Concavity in a coupling for the spin-1/2 XXZ model on a square with a triangular roof

The bonds ⟨ij⟩ are 1–2, 1–4, 1–5, 2–3, 2–5, 3–4. H = Σ J [Δ SᵢᶻSⱼᶻ − SᵢˣSⱼˣ − SᵢʸSⱼʸ], in the sector whose total Sᶻ is N below its maximum. Bound the lowest eigenvalue E(Δ) over the whole range given, and at its midpoint the ground-state mean O of dH/dΔ, which is Σ J SᵢᶻSⱼᶻ.
  (a) N = 2; J = 8 on 3–4, 4 on 1–4, 2–3 and 16 elsewhere; 3 ≤ Δ ≤ 5
  (b) N = 2; J = 4; −3/2 ≤ Δ ≤ 5/2
  (c) N = 2; J = 4 on 1–2, 1–4, 2–3 and 16 elsewhere; −1/2 ≤ Δ ≤ 3/2

Bounds are rounded outwards (lower ones down, upper ones up). Percentages come from the rounded numbers as printed.

(a) No off-diagonal element is positive, so by Perron–Frobenius some ground state is nonnegative and has every symmetry. Up to the site permutation (1 2)(3 4), the amplitudes (with their weights) are ψ₁ on ↓↓↑↑↑ (1), ψ₂ on ↓↑↓↑↑ (2), ψ₃ on ↓↑↑↓↑ (2), ψ₄ on ↓↑↑↑↓ (2), ψ₅ on ↑↑↓↓↑ (1), ψ₆ on ↑↑↓↑↓ (2). The weight w counts the configurations that share an amplitude. H is symmetric for the squared norm Σ wψ², and ⟨H⟩ = Σ wψ(Hψ)/Σ wψ². On the amplitudes, H acts as
  (Hψ)₁ = −4Δψ₁ − 4ψ₂ − 16ψ₄
  (Hψ)₂ = −2ψ₁ − 8Δψ₂ − 12ψ₃ − 2ψ₅ − 8ψ₆
  (Hψ)₃ = −12ψ₂ − 4Δψ₃ − 8ψ₆
  (Hψ)₄ = −8ψ₁ + (−8 − 2Δ)ψ₄ − 2ψ₆
  (Hψ)₅ = −4ψ₂ + 12Δψ₅
  (Hψ)₆ = −8ψ₂ − 8ψ₃ − 2ψ₄ + (−4 − 6Δ)ψ₆

For any positive ψ, the lowest level is a weighted average of the entry-by-entry ratios Hψ/ψ, as the overlap of ψ with that nonnegative ground state shows. So the least ratio is a lower bound (Barta). Barta's bound at the two ends:
  at Δ = 3, ψ = (13, 56, 38, 8, 3, 45) gives Hψ = (−508, −2192, −1488, −306, −116, −1758) and E ≥ −744/19 ≥ −39.16
  at Δ = 5, ψ = (9, 50, 27, 5, 2, 34) gives Hψ = (−460, −2618, −1412, −230, −80, −1782) and E ≥ −891/17 ≥ −52.42
A minimum of linear functions is concave, so in between E lies above the chord through these bounds: E ≥ −19.27 − 6.63Δ.

The trial state (3, 15, 9, 2, 1, 11) gives
  E ≤ [−276 − 6120 − 4824 − 248 − 60 − 5280 + (−36 − 3600 − 648 − 16 + 12 − 1452)Δ]/(9 + 450 + 162 + 8 + 1 + 242) = (−16808 − 5740Δ)/872,
so −45.790 ≤ E(4) ≤ −45.6. The midpoint's ground state is a trial state at both ends, so E(midpoint ± s) ≤ E(midpoint) ± sO. Thus (−52.42 + 45.6) ≤ O ≤ (−45.6 + 39.16), or −6.820 ≤ O ≤ −6.440. Numerically (uncertified) E(4) ≈ −45.634 and O ≈ −6.606, so the range is 5.8% of |O|.

(b) Now
  (Hψ)₁ = −2Δψ₁ − 4ψ₂ − 4ψ₄
  (Hψ)₂ = −2ψ₁ − 4Δψ₂ − 4ψ₃ − 2ψ₅ − 2ψ₆
  (Hψ)₃ = −4ψ₂ − 2ψ₆
  (Hψ)₄ = −2ψ₁ − 2ψ₄ − 2ψ₆
  (Hψ)₅ = −4ψ₂ + 2Δψ₅
  (Hψ)₆ = −2ψ₂ − 2ψ₃ − 2ψ₄ + (−2 − 2Δ)ψ₆

Barta's bound at the two ends:
  at Δ = −3/2, ψ = (22, 22, 24, 25, 35, 22) gives Hψ = (−122, −122, −132, −138, −193, −120) and E ≥ −61/11 ≥ −5.55
  at Δ = 5/2, ψ = (15, 28, 10, 5, 6, 13) gives Hψ = (−207, −388, −138, −66, −82, −177) and E ≥ −97/7 ≥ −13.86
The chord gives E ≥ −8.66625 − 2.0775Δ.

The trial state (11, 14, 9, 7, 6, 11) gives
  E ≤ [−924 − 2576 − 1404 − 812 − 336 − 1804 + (−242 − 1568 + 72 − 484)Δ]/(121 + 392 + 162 + 98 + 36 + 242) = (−7856 − 2222Δ)/1051,
so −9.705 ≤ E(1/2) ≤ −8.53. The ends then give (−13.86 + 8.53)/2 ≤ O ≤ (−8.53 + 5.55)/2, or −2.665 ≤ O ≤ −1.490. Numerically E(1/2) ≈ −8.534 and O ≈ −2.136, so the range is 55% of |O|.

(c) Now
  (Hψ)₁ = −5Δψ₁ − 4ψ₂ − 16ψ₄
  (Hψ)₂ = −2ψ₁ − 7Δψ₂ − 10ψ₃ − 2ψ₅ − 8ψ₆
  (Hψ)₃ = −10ψ₂ − 3Δψ₃ − 8ψ₆
  (Hψ)₄ = −8ψ₁ + (−2 + 3Δ)ψ₄ − 2ψ₆
  (Hψ)₅ = −4ψ₂ + 11Δψ₅
  (Hψ)₆ = −8ψ₂ − 8ψ₃ − 2ψ₄ + (−8 − 11Δ)ψ₆

Barta's bound at the two ends:
  at Δ = −1/2, ψ = (19, 30, 30, 16, 10, 34) gives Hψ = (−657/2, −525, −527, −276, −175, −597) and E ≥ −527/30 ≥ −17.57
  at Δ = 3/2, ψ = (10, 35, 29, 6, 3, 60) gives Hψ = (−311, −2327/2, −1921/2, −185, −181/2, −1994) and E ≥ −2327/70 ≥ −33.25
The chord gives E ≥ −21.49 − 7.84Δ.

The trial state (3, 8, 7, 2, 1, 11) gives
  E ≤ [−192 − 2656 − 2352 − 200 − 32 − 4664 + (−45 − 896 − 294 + 24 + 11 − 2662)Δ]/(9 + 128 + 98 + 8 + 1 + 242) = (−10096 − 3862Δ)/486,
so −25.410 ≤ E(1/2) ≤ −24.74. The ends then give (−33.25 + 24.74) ≤ O ≤ (−24.74 + 17.57), or −8.510 ≤ O ≤ −7.170. Numerically E(1/2) ≈ −24.757 and O ≈ −7.949, so the range is 17% of |O|.